Magnetization steps of spins 3/2 on a polyhedron of 3 triangles, 3 quadrilaterals and 3 pentagons

All 11 sites have spin s = 3/2. H = Σ J Sᵢ·Sⱼ over 18 bonds:
J = 1 on the path 1–2–…–11, 1–8, 1–9, 2–6, 3–9, 4–9, 5–10, 7–11, 9–11
Bound the lowest energy E(S) of each total spin. With M the total Sᶻ, which M are provably the ground state's in H − hM?

Bounds on E(S) are rounded outwards (lower ones down, upper ones up), and the largest ε is rounded up. Gaps, steps and percentages come from the printed numbers.

The polarized state has E(33/2) = 18×2.25 = 40.5. A magnon Σ uᵢS⁻ᵢ lowers this by ε if εuᵢ = Σⱼ J sⱼ(uᵢ − uⱼ). Here Σⱼ J sⱼ is 4.5 on {1…8,10,11} and 9 on {9}, which leads to ε(ε − 6)(ε³ − (27/2)ε² + 54ε − 513/8)²(ε³ − 21ε² + (261/2)ε − 891/4) = 0. The largest ε is the top root of ε³ − 21ε² + (261/2)ε − 891/4, just under 10.9097. With each spin split into 2s spins 1/2, magnons are bosons whose hard cores and SᶻSᶻ repulsion (J > 0) only raise the energy, so E(33/2 − k) ≥ 40.5 − 10.9097k, and ε is the saturation field.

For S = 11/2, split H − 3.75M into solvable pieces, whose minima add up to a lower bound. S(A) sums the spins on the sites A, and a ⊗ b → c gives the sizes of two spins and of their sum. M′ is a piece's own M:
  0.75 S₂·S₆ − 1.25M′ is least at 3/2 ⊗ 3/2 → 1: 0.75×(−2.75) − 1.25×1 = −3.3125; likewise S₅·S₆ and S₆·S₇
  S₂·S(1,3) − 2.5M′ is least at 3/2 ⊗ 3 → 3/2: −6 − 2.5×(3/2) = −9.75; likewise S₅·S(4,10) and S₇·S(8,11)
  0.25 S₆·S(2,5,7) is least at 3/2 ⊗ 9/2 → 3: 0.25×(−8.25) = −2.0625
  0.5 S(1,8,9)² − 1.25M′ is least at spin 1/2: 0.5×0.75 − 1.25×(1/2) = −0.25; likewise S(3,4,9)² and S(9,10,11)²
Bonds in several pieces get their full J: 0.75 + 0.25 = 1 on 2–6 (and bonds equivalent by symmetry). The pieces' fields total 2.5 + 1.25 = 3.75 on 1…5, 7, 8, 10, 11; 3×1.25 = 3.75 on 6, 9. Subtract the squares' s(s+1) terms, 16.875. The sum is −3×3.3125 − 3×9.75 − 2.0625 − 3×0.25 − 16.875 = −58.875, so at M = S, E(S) ≥ −58.875 + 3.75S.

A moment bound minimizes ⟨H⟩ requiring only ⟨O†O⟩ ≥ 0 for spin polynomials O of a given degree (at degree 3, scalars and vectors on connected sites), and that S² acts as S(S+1) in the moments used. From degree 2 it also uses two facts about a sector's lowest state: ⟨[H, Sᵢ·Sⱼ×Sₖ]⟩ = 0, and ⟨[O, [H, O]]⟩ ≥ 0 for O = Σ c Sᵢ·Sⱼ. At S = 11/2 the sizes are 13 (<0.1 s), 296 (0.3 s) and 1657 (4 s) moments. Certified bounds on E(S), with the pieces retuned for each S:
S | multiplets | magnons ≥ | pieces ≥ | degree 1 ≥ | degree 2 ≥ | degree 3 ≥ | trial ≤
31/2 | 10 | 29.590 | 28.636 | 8.096 | 29.560 | 29.590 | 29.591
29/2 | 55 | 18.680 | 18.277 | 0.005 | 19.694 | 19.775 | 19.778
27/2 | 220 | 7.770 | 9.065 | −7.307 | 10.898 | 11.082 | 11.098
25/2 | 704 | −3.139 | 0.939 | −13.920 | 3.228 | 3.504 | 3.536
23/2 | 1892 | −14.049 | −6.603 | −19.898 | −3.493 | −3.176 | −3.113
21/2 | 4400 | −24.959 | −13.500 | −25.293 | −9.430 | −9.081 | −8.985
19/2 | 9020 | −35.868 | −19.410 | −30.142 | −14.712 | −14.342 | −14.221
17/2 | 16,500 | −46.778 | −24.750 | −34.474 | −19.428 | −19.046 | −18.906
15/2 | 27,148 | −57.688 | −30.000 | −38.311 | −23.627 | −23.239 | −23.087
13/2 | 40,348 | −68.597 | −34.500 | −41.668 | −27.332 | −26.953 | −26.791
11/2 | 54,220 | −79.507 | −38.250 | −44.557 | −30.540 | −30.203 | −30.053
9/2 | 65,680 | −90.417 | −40.500 | −45.928 | −33.130 | −32.952 | −32.916
7/2 | 71,060 | −101.327 | −40.500 | −46.514 | −34.260 | −33.977 | −33.599
5/2 | 67,232 | −112.236 | −40.500 | −46.581 | −34.864 | −34.508 | −34.053
3/2 | 52,844 | −123.146 | −40.500 | −46.153 | −34.998 | −34.590 | −34.392
1/2 | 29,150 | −134.056 | −40.500 | −45.193 | −34.666 | −34.229 | −33.792

Relative to the spectrum's width, about 40.5 + 34.392 = 74.892, the worst gaps to the trial energies are 134% for magnons (at S = 1/2), 11% for pieces (at S = 11/2), 29% for degree 1 (at S = 31/2), 1.2% for degree 2 (at S = 1/2) and 0.61% for degree 3 (at S = 5/2).

M = S is lowest wherever its trial energy − hS is below the lower bound − hS′ of every other spin S′. That proves these steps below saturation:
  M = 9/2 between h = −32.916 + 33.977 = 1.061 and −30.203 + 32.916 = 2.713
  M = 11/2 between h = −30.053 + 32.952 = 2.899 and −26.953 + 30.053 = 3.1
  M = 13/2 between h = −26.791 + 30.203 = 3.412 and −23.239 + 26.791 = 3.552
  M = 15/2 between h = −23.087 + 26.953 = 3.866 and −19.046 + 23.087 = 4.041
  M = 17/2 between h = −18.906 + 23.239 = 4.333 and −14.342 + 18.906 = 4.564
  M = 19/2 between h = −14.221 + 19.046 = 4.825 and −9.081 + 14.221 = 5.14
  M = 21/2 between h = −8.985 + 14.342 = 5.357 and −3.176 + 8.985 = 5.809
  M = 23/2 between h = −3.113 + 9.081 = 5.968 and 3.504 + 3.113 = 6.617
  M = 25/2 between h = 3.536 + 3.176 = 6.712 and 11.082 − 3.536 = 7.546
  M = 27/2 between h = 11.098 − 3.504 = 7.594 and 19.775 − 11.098 = 8.677
  M = 29/2 between h = 19.778 − 11.082 = 8.696 and 29.59 − 19.778 = 9.812
  M = 31/2 between h = 29.591 − 19.775 = 9.816 and 40.5 − 29.591 = 10.909
The widest of these, at 3/11 of the full M, spans 15% of the saturation field. With the upper and lower bounds swapped, the same test shows that S = 1/2 is never lowest at any h ≥ 0. The table leaves M = 3/2, 5/2 and 7/2 undecided.